Binary alloy on the pyrochlore lattice, with V₁, V₃ and V₃′

The infinite pyrochlore lattice has sites (0,0,0), (1,1,0), (1,0,1), (0,1,1), repeated with periods (2,2,0), (2,0,2) and (0,2,2), with metric R² = x² + y² + z². Each site has an occupation n = 0 or 1, and H = Σ V nᵢnⱼ, counting each pair once, with couplings labelled by symmetry class. A solute atom has n = 1, and a host atom n = 0.

class | R² | example | pairs per site
1 | 2 | (0,0,0) to (1,1,0) | 3
3 | 8 | (0,0,0) to (−2,2,0), no site at its midpoint | 3
3′ | 8 | (0,0,0) to (2,2,0), a site at its midpoint | 3

Bound the least energy per site E₀ at each concentration θ from 0 to 1/2, for (V₁, V₃, V₃′) = (4, −3, −2), (6, 3, 2), (10, 2, −3), (6, 3, −2), (12, −6, 11) and (10, 1, 2).

With spatial averages θ = ⟨n⟩ and P = ⟨nᵢnⱼ⟩, the energy per site is E = 3V₁P₁ + 3V₃P₃ + 3V₃′P₃′. An inequality that holds in every state of a small cluster can be averaged over all the cluster's symmetry images. That makes it a linear constraint on these moments in any configuration, periodic or not. Below, a, b, c, … are the values on a cluster's sites, in order, and brackets give the classes of their pairs. Coexisting domains of two structures attain the chord between their points (θ, E). Kanamori's method proves a chord to be E₀ by writing E minus the chord as a sum of nonnegative terms.

For (4, −3, −2), E = 12P₁ − 9P₃ − 6P₃′. A search of periodic cells suggests these structures, with moments (θ, P₁, P₃, P₃′):
I: the pure host; (0, 0, 0, 0); E = 0
II: solute atoms only where x + y − z ≡ 2 mod 4 (4-site cell, space group R-3m); (1/4, 0, 1/4, 1/4); E = −15/4
III: solute atoms only where x ≡ 1 mod 2 (4-site cell, space group Imma); (1/2, 1/6, 1/2, 1/2); E = −11/2

On the pair a (0,0,0), b (−2,2,0) [in class 3], L₁ = ⟨b(1−a)⟩ = θ − P₃ ≥ 0.
On the equilateral triangle a (0,0,0), b (2,2,0), c (2,0,2) [bc in class 3; ab, ac in 3′], the integer N = b+c−a has ⟨N⟩ = θ and ⟨N²⟩ = 3θ + 2P₃ − 4P₃′, so N(N−1) ≥ 0 gives L₂ = θ + P₃ − 2P₃′ ≥ 0.
Chord I–II is exact, as E + 15θ = 12L₁ + 3L₂ + 12P₁ ≥ 0.
On the regular tetrahedron a (0,0,0), b (1,1,0), c (1,0,1), d (0,1,1) [all pairs in class 1], N = a+b+c+d has ⟨N⟩ = 4θ and ⟨N²⟩ = 4θ + 12P₁, so (N−1)(N−2) ≥ 0 gives L₃ = 1 − 4θ + 6P₁ ≥ 0.
Chord II–III is exact, as E − (−7θ − 2) = 12L₁ + 3L₂ + 2L₃ ≥ 0.

The formation energies E + 3θ are −3 (II) and −4 (III). A linear program at fixed θ also bounds E₀, starting from the range that the one-site moment leaves each term alone (Fréchet's inequalities). The table gives its bound at the θ of II and III as larger clusters are admitted, and the worst gap there, relative to the 19/4 by which III beats a random arrangement with the same θ, which has E = −3/4.

θ | 1/4 | 1/2 | gap
each term alone (Fréchet) | −15/4 | −15/2 | 42%
plus L on ≤ 3 sites | −15/4 | −15/2 | 42%
plus L on ≤ 4 sites | −15/4 | −11/2 | 0

For (6, 3, 2), E = 18P₁ + 9P₃ + 6P₃′. The candidates are:
I: θ = 0, E = 0
IV: solute atoms only at (0,0,0), (3,2,1), (1,3,2), (2,1,3), with periods (4,0,0), (0,4,0), (0,0,4) (16-site cell, space group P4₃32); (1/4, 0, 0, 0); E = 0
V: solute atoms only at (0,0,0), (−3,1,0), (5,1,0), (2,2,0), (0,−3,1), (0,1,1), (1,4,1), (0,5,1), (3,1,2), (1,2,3), (0,0,4), (1,0,5), with periods (2,2,4), (−2,4,2), (4,4,−4) (36-site cell, space group P3₁12); (1/3, 1/18, 0, 1/9); E = 5/3
VI: solute atoms only where 2x + y ≡ 0, 1 mod 4 (8-site cell, space group P4₃22); (1/2, 1/6, 1/6, 1/6); E = 11/2

Chord I–IV is exact, as E = 18P₁ + 9P₃ + 6P₃′ ≥ 0.
On the regular tetrahedron a (0,0,0), b (2,2,0), c (2,0,2), d (0,2,2) [bc, bd, cd in 3; ab, ac, ad in 3′], N = a+b+c+d has ⟨N⟩ = 4θ and ⟨N²⟩ = 4θ + 6P₃ + 6P₃′, so (N−1)(N−2) ≥ 0 gives L₄ = 1 − 4θ + 3P₃ + 3P₃′ ≥ 0.
Chord IV–V is exact, as E − (20θ − 5) = 3L₃ + 2L₄ + 3P₃ ≥ 0.
On (0,0,0), (−2,2,0), (−2,0,2) [all pairs in class 3], (a+b+c−1)(a+b+c−2) ≥ 0 gives L₅ = 1 − 3θ + 3P₃ ≥ 0.
Chord V–VI is exact, as E − (23θ − 6) = 3L₃ + 2L₄ + L₅ ≥ 0.
The formation energies E − 33θ are −33/4 (IV), −28/3 (V) and −11 (VI). At θ = 1/2 the linear program's bound, with Fréchet's inequalities always kept, drops from 11/2 to 5/2 without L₃, 9/2 without L₄ and 31/6 without L₅. No other single L matters there.

For (10, 2, −3), E = 30P₁ + 6P₃ − 9P₃′. The candidates are:
I: θ = 0, E = 0
VII: solute atoms only at (0,0,0), (0,5,1), with periods (2,0,2), (0,2,2), (2,2,−4) (8-site cell, space group C2/c); (1/4, 0, 1/12, 1/6); E = −1
VIII: solute atoms only at (0,0,0), (1,5,0), (1,0,1), (3,2,1), (2,3,1), (0,5,1), (0,2,2), (1,3,2), with periods (2,0,2), (2,4,−2), (−2,4,2) (16-site cell, space group C2/c); (1/2, 1/6, 1/6, 1/3); E = 3

On the sites of L₄, N = b+c+d−a has ⟨N⟩ = 2θ and ⟨N²⟩ = 4θ + 6P₃ − 6P₃′, so N(N−1) ≥ 0 gives L₆ = θ + 3P₃ − 3P₃′ ≥ 0.
Chord I–VII is exact, as E + 4θ = 3L₂ + L₆ + 30P₁ ≥ 0.
Chord VII–VIII is exact, as E − (16θ − 5) = 3L₂ + 5L₃ + L₆ ≥ 0.
The formation energies E − 27θ are −31/4 (VII) and −21/2 (VIII). At θ = 1/2 the linear program's bound drops from 3 to 5/2 without L₂ and −2 without L₃. No other single L matters there.

For (6, 3, −2), E = 18P₁ + 9P₃ − 6P₃′. The candidates are:
I: θ = 0, E = 0
IX: solute atoms only at (5,1,0), (0,1,1), (3,2,1), (1,4,1), (0,3,3), (1,1,4), with periods (4,−2,2), (2,4,−2), (−2,2,4) (28-site cell, space group R3); (3/14, 0, 0, 1/14); E = −3/7
X: solute atoms only at (1,0,−3), (−1,1,−2), (3,0,−1), (0,3,−1), (0,0,0), (−3,1,0), (5,1,0), (2,2,0), (2,6,0), (0,−3,1), (3,−2,1), (−2,−1,1), (−1,2,1), (0,5,1), (1,8,1), (1,−1,2), (−4,2,2), (4,2,2), (1,3,2), (3,5,2), (4,−1,3), (−1,0,3), (2,1,3), (0,4,4), (1,0,5), (2,3,5), (0,0,8), with periods (4,4,−4), (6,0,6), (0,6,6) (108-site cell, space group P3₂21); (1/4, 0, 0, 2/27); E = −4/9
XI: solute atoms only at (1,0,−3), (3,1,−2), (1,−2,−1), (0,3,−1), (0,−4,0), (0,0,0), (−3,1,0), (1,1,0), (1,5,0), (3,7,0), (0,8,0), (3,−2,1), (−2,−1,1), (4,1,1), (−1,2,1), (3,2,1), (2,7,1), (1,−1,2), (−4,2,2), (0,2,2), (5,3,2), (2,4,2), (−1,5,2), (−1,0,3), (2,1,3), (5,2,3), (4,0,4), (3,3,4), (0,1,5), (0,1,9), with periods (4,4,−4), (6,0,6), (0,6,6) (108-site cell, space group P3₂); (5/18, 1/54, 0, 5/54); E = −2/9
V: θ = 1/3, E = 1/3
VIII: θ = 1/2, E = 5/2

Chord I–IX is exact, as E + 2θ = 2L₆ + 18P₁ + 3P₃ ≥ 0.
Chord IX–X is not proved: E − (−(4/9)θ − 7/18) = (7/18)L₃ + 2L₆ + (47/3)P₁ + 3P₃ ≥ 0 falls 1/18 short, at moments (1/4, 0, 0, 1/12) for which no structure was found.
Chord X–XI is not proved: E − (8θ − 5/2) = (5/2)L₃ + 2L₆ + 3P₁ + 3P₃ ≥ 0 falls 1/18 short, at moments (1/4, 0, 0, 1/12) for which no structure was found.
Chord XI–V is exact, as E − (10θ − 3) = 3L₃ + 2L₆ + 3P₃ ≥ 0.
Chord V–VIII is exact, as E − (13θ − 4) = 3L₃ + L₅ + 2L₆ ≥ 0.
The formation energies E − 21θ are −69/14 (IX), −205/36 (X), −109/18 (XI), −20/3 (V) and −8 (VIII). At θ = 1/2 the linear program's bound drops from 5/2 to −1/2 without L₃ and 9/4 without L₅. No other single L matters there.

For (12, −6, 11), E = 36P₁ − 18P₃ + 33P₃′. The candidates are:
I: θ = 0, E = 0
XII: solute atoms only where x + y − z ≡ 2 mod 8 (8-site cell, space group R-3m); (1/8, 0, 1/8, 0); E = −9/4
XIII: solute atoms only at (1,1,0), (0,1,1), (2,3,1), (1,3,2), with periods (2,0,2), (2,4,−2), (−2,4,2) (16-site cell, space group Cmcm); (1/4, 1/24, 1/4, 0); E = −3
XIV: solute atoms only at (1,1,0), (−1,3,0), (1,0,1), (0,1,1), (3,2,1), (2,3,1), (3,1,2), (1,3,2), (0,−1,3), (−1,0,3), (2,1,3), (1,2,3), with periods (4,4,0), (4,0,4), (0,4,4) (32-site cell, space group R-3m); (3/8, 1/8, 3/8, 0); E = −9/4
XV: solute atoms only at (0,0,0), (−2,2,0), (3,3,0), (1,0,1), (0,1,1), (3,2,1), (2,3,1), (0,−2,2), (1,−1,2), (−2,0,2), (−1,1,2), (0,−1,3), (−1,0,3), (2,1,3), (1,2,3), (1,1,4), with periods (4,4,0), (4,0,4), (0,4,4) (32-site cell, space group F-43m); (1/2, 1/4, 1/2, 0); E = 0

Chord I–XII is exact, as E + 18θ = 18L₁ + 36P₁ + 33P₃′ ≥ 0.
On a (2,1,−1), b (1,2,−1), c (0,0,0), d (1,1,0), e (2,2,0), f (2,−1,1), g (1,0,1), k (0,1,1), l (−1,2,1), m (1,−1,2), o (2,0,2), p (−1,1,2), r (0,2,2), add these lines, whose means follow the arrows:
  3(a + b + f + l + m + p) + 2(e + o + r) − 6(c + d + g + k) → 0
  9(ad + bd + fg + gm + kl + kp) + 6(ab + cd + cg + ck + de + dg + dk + fm + gk + go + kr + lp) + 3(ae + be + fo + lr + mo + pr) → 144P₁
  −4(eo + er + or) − 12(af + bl + mp) → −48P₃
  3(ak + bg + dm + dp + fk + gl) + 2(ce + co + cr) → 24P₃′
  3(ac + bc + cf + cl + cm + cp) − 3(ag + bk + df + dl + gp + km) → 0, in a further class 2, with R² = 6
Over 2¹³ states the least sum is −6, so L₇ = 1 + 24P₁ − 8P₃ + 4P₃′ ≥ 0.
Chord XII–XIII is exact, as E − (−6θ − 3/2) = 6L₁ + (3/2)L₇ + 27P₃′ ≥ 0.
On a (0,−1,−1), b (−1,0,−1), c (2,1,−1), d (1,2,−1), e (−1,−1,0), f (0,0,0), g (1,1,0), k (2,2,0), l (2,−1,1), m (1,0,1), o (0,1,1), p (1,−1,2), r (2,0,2), s (0,2,2), add:
  2s + c + l − 4(f + g + m + o) → −12θ
  4(dg + mp) + 2(ab + ae + af + be + bf + cg + ck + ef + fg + fm + fo + gk + gm + go + lm + lr + mo + mr + os) + cd + lp → 48P₁
  −2(ac + al + cl + kr + ks + rs) − 4(bd + ep) → −20P₃
  2(bm + eg) + co + fk + fr + lo → 8P₃′
  2(bo + eo) − 2(bg + em) → 0, in class 2
  2(bk + er) − (cp + cs + dl + ls) → 0, in a further class 5, with R² = 14
Over 2¹⁴ states the least sum is −6, so L₈ = 3 − 6θ + 24P₁ − 10P₃ + 4P₃′ ≥ 0.
Chord XIII–XIV is exact, as E − (6θ − 9/2) = 3L₁ + (3/2)L₈ + 27P₃′ ≥ 0.
On (2,−2,0), (0,0,0), (1,0,1) [bc in 1; ac in 2; ab in 3], (b+c−a)(b+c−a−1) ≥ 0 gives θ + P₁ − P₃ − P₂ ≥ 0. On the rectangle a (2,1,−1), b (0,0,0), c (2,2,0), d (0,1,1) [ac, bd in 1; ab, cd in 2; ad, bc in 3′], N = a+b+c+d has ⟨N⟩ = 4θ and ⟨N²⟩ = 4θ + 4P₁ + 4P₃′ + 4P₂, so (N−1)(N−2) ≥ 0 gives 1 − 4θ + 2P₁ + 2P₃′ + 2P₂ ≥ 0. Adding these two with weights 2 and 1 cancels P₂ and leaves L₉ = 1 − 2θ + 4P₁ − 2P₃ + 2P₃′ ≥ 0.
Chord XIV–XV is exact, as E − (18θ − 9) = 9L₉ + 15P₃′ ≥ 0.
The formation energies E − 51θ are −69/8 (XII), −63/4 (XIII), −171/8 (XIV) and −51/2 (XV). At θ = 1/2 the linear program's bound drops from 0 to −3/2 without L₉. No other single L matters there.

For (10, 1, 2), E = 30P₁ + 3P₃ + 6P₃′. The candidates are:
I: θ = 0, E = 0
IV: θ = 1/4, E = 0
XVI: solute atoms only at (1,1,−4), (0,1,−3), (2,0,−2), (−2,1,−1), (1,2,−1), (0,0,0), (−1,3,0), (3,3,0), (5,0,1), (−4,1,1), (0,1,1), (−1,2,1), (−2,0,2), (4,2,2), (1,3,2), (3,0,3), (2,1,3), (2,2,4), (3,3,4), (1,0,5), with periods (0,4,0), (8,2,−2), (6,0,6) (60-site cell, space group Imma); (1/3, 1/18, 4/45, 1/45); E = 31/15
XVII: solute atoms only at (0,1,−3), (−2,1,−1), (1,2,−1), (−1,−1,0), (0,0,0), (−3,1,0), (3,3,0), (0,4,0), (0,1,1), (−1,2,1), (2,3,1), (1,3,2), (3,0,3), (2,1,3), (2,2,4), (1,0,5), (0,2,6), (1,3,6), with periods (2,4,−2), (−2,4,2), (6,0,6) (48-site cell, space group Ama2); (3/8, 1/12, 11/72, 1/36); E = 25/8
VI: θ = 1/2, E = 13/2

Chord I–IV is exact, as E = 30P₁ + 3P₃ + 6P₃′ ≥ 0.
On a (0,−2,−2), b (2,0,−2), c (2,−2,0), d (0,0,0), e (4,0,0), f (2,2,0), g (2,0,2), k (4,2,2), add:
  −(a + k) − 2(b + c + d + e + f + g) → −14θ
  bc + bd + cd + ef + eg + fg → 6P₃
  ab + ac + ad + be + bf + ce + cg + df + dg + ek + fk + gk → 12P₃′
Over 2⁸ states the least sum is −4, so L₁₀ = 2 − 7θ + 3P₃ + 6P₃′ ≥ 0.
On a cluster of 15 sites, optimized weights (not listed), checked on all 2¹⁵ states, give L₁₁ = 13 − 50θ + 50P₁ + 7P₃ + 37P₃′ ≥ 0.
Chord IV–XVI is not proved: E − ((124/5)θ − 2127/340) = (285/68)L₃ + (253/340)L₄ + (1/34)L₁₀ + (33/340)L₁₁ ≥ 0 falls 19/340 short.
Chord XVI–XVII is not proved: E − ((127/5)θ − 549/85) = (75/17)L₃ + (46/85)L₄ + (5/17)L₁₀ + (6/85)L₁₁ ≥ 0 falls 1/17 short, at moments (23/68, 1/17, 23/204, 1/204) for which no structure was found.
Chord XVII–VI is exact, as E − (27θ − 7) = 5L₃ + L₁₀ ≥ 0.
The formation energies E − 39θ are −39/4 (IV), −164/15 (XVI), −23/2 (XVII) and −13 (VI). At θ = 1/2 the linear program's bound drops from 13/2 to 977/344 without L₃ and 92/15 without L₁₀. No other single L matters there.

The searches whose results were kept took 4 s.